Quantum bond vibrations in a C₁₅H₁₃⁻ skeleton with one six-membered ring and one eight-membered ring

In a Su–Schrieffer–Heeger model without Coulomb terms, 16 π electrons in all, each of spin ½, move on 15 carbon atoms, bonded along 1–2–3–4–5–6–7–8–3, 4–15, 6–14–13–12–11–10–9–7. The one-electron matrix h has −t on each of the 16 bonds, and each t is the coordinate of its own untruncated oscillator, with the potential (t − 1)²/κ and the quantum ω. In units of an unstrained bond's hopping, κ = 0.8 and ω = 0.05. Enclose the ground energy E, counted from the free oscillators' zero-point energy.

Bounds are rounded outwards (lower ones down, upper ones up), and both terms of a bond's energy are rounded so as to lower it. The tables' gaps come from the printed numbers.

At t = 1, det(x + h) = x(x¹⁴ − 16x¹² + 99x¹⁰ − 303x⁸ + 482x⁶ − 376x⁴ + 116x² − 7). The occupied Hückel levels are −2.367, −1.908, −1.550, −1.508, −1.203, −0.744, −0.280, 0, which before rounding give −19.121. A Lewis structure that doubles 2–3, 4–15, 5–6, 7–8, 9–10, 11–12, 13–14, at t = 1.8, gives E ≤ −7·2.8 = −19.6.

At any geometry the electrons' energy is at least −tr|X| + μ, with X = h − μ, and tr|X| ≤ tr(A + XA⁻¹X)/2 for every matrix A > 0. That is quadratic in the t's, so H lies above a set of softened harmonic oscillators. For μ = 0 and a diagonal A, each atom adds −A/2. A bond gains −ct², with c the mean of 1/A on its two atoms, and its ground energy is −c/(1 − κc) + (ω/2)(√(1 − κc) − 1).
A = 2.3, as in McClelland's bound, gives E ≥ −15·1.15 − 16(0.6667 + 0.0049) = −27.9956. Better, take A = 1.7 on the two atoms with one bond, 2.2 on the nine atoms with two bonds and 2.6 on the four atoms with three bonds:
one bond of type 1–2: c = 195/374, 1 − κc = 109/187, energy −0.8945 − 0.006
one bond of type 1–3: c = 215/442, 1 − κc = 135/221, energy −0.7963 − 0.0055
five bonds of type 2–2: c = 5/11, 1 − κc = 7/11, energy −0.7143 − 0.0051
seven bonds of type 2–3: c = 60/143, 1 − κc = 95/143, energy −0.6316 − 0.0047
two bonds of type 3–3: c = 5/13, 1 − κc = 9/13, energy −0.5556 − 0.0042
So E ≥ −(2·1.7 + 9·2.2 + 4·2.6)/2 − 1·0.9005 − 1·0.8018 − 5·0.7194 − 7·0.6363 − 2·0.5598 = −27.673.

From above, relaxing the bonds to t = 1 + κp, with p the bond order, moves the levels to −3.41, −2.80, −2.33, −2.21, −1.86, −1.26, −0.64, 0, at an elastic cost of 4.995. From the unrounded levels, that determinant gives E ≤ −24.011, and mixing in states with one phonon and one electron–hole pair gives E ≤ −24.043 (30 ms). The unrounded levels' HOMO–LUMO gap goes from 0.280 to 0.640. The tables give upper minus lower bound relative to the upper bound's gain over Hückel, here 4.922. The choice A = |X|, with μ at the Fermi level, makes the inequality exact at one geometry. At the relaxed one its diagonal is 1.59, 2.08, 2.16, 2.38, 1.84, 2.27, 2.19, 1.94, 1.91, 1.92, 1.94, 1.91, 1.97, 1.88, 1.34. The first two rows are worked above, and the last bound is a separate certificate with a full matrix A.
A | E ≥ | gap
a number | −27.9956 | 80%
by number of bonds | −27.673 | 74%
|X| with every t ≈ 1.48 | no bound: the oscillators are unstable | undefined
|X| at the relaxed geometry | no bound: the oscillators are unstable | undefined
optimized (0.2 s) | −24.196 | 3.1%

The optimized A leaves frequencies of 0.15, 0.22, 0.32, 0.41, 0.49, 0.53, 0.55, 0.59, 0.64, 0.69, 0.73, 0.77, 0.77, 0.79, 0.81, 0.82 times ω. Against the determinant it loses 0.185, 8.8% of that in the potential's minimum and 91.2% in zero-point energy, while the phonon admixture gains 0.032. Uncertified:
bonds | Hückel p | relaxed t | mean t in the lower bound
1–2 | 0.86 | 1.72 | 1.72
2–3 | 0.46 | 1.32 | 1.32
3–4 | 0.43 | 1.33 | 1.33
3–8 | 0.64 | 1.54 | 1.54
4–5 | 0.48 | 1.34 | 1.35
4–15 | 0.74 | 1.62 | 1.61
5–6 | 0.72 | 1.62 | 1.60
6–7 | 0.43 | 1.35 | 1.34
6–14 | 0.44 | 1.27 | 1.30
7–8 | 0.60 | 1.49 | 1.48
7–9 | 0.52 | 1.37 | 1.38
9–10 | 0.70 | 1.63 | 1.59
10–11 | 0.56 | 1.35 | 1.39
11–12 | 0.70 | 1.65 | 1.61
12–13 | 0.53 | 1.32 | 1.36
13–14 | 0.75 | 1.68 | 1.64

one change | range of relaxed t | E ≥, relaxed A | E ≥, optimized A | E ≤ | gap
ω = 0.03 | as above | unstable | −24.127 | −24.030 | 2.0%
ω = 0.3 | as above | unstable | −24.929 | −24.175 | 15%
ω = 0.5 | as above | unstable | −25.438 | −24.261 | 23%
ω = 1 | as above | unstable | −26.573 | −24.430 | 40%
κ = 0.1 | 1.04 to 1.09 | −19.752 | −19.752 | −19.727 | 4.1%
κ = 0.2 | 1.08 to 1.18 | −20.384 | −20.382 | −20.335 | 3.9%
κ = 0.3 | 1.12 to 1.26 | −21.016 | −21.013 | −20.946 | 3.7%
κ = 1.2 | 1.35 to 2.10 | unstable | −26.804 | −26.571 | 3.1%
κ = 1.5 | 1.40 to 2.39 | unstable | −28.804 | −28.494 | 3.3%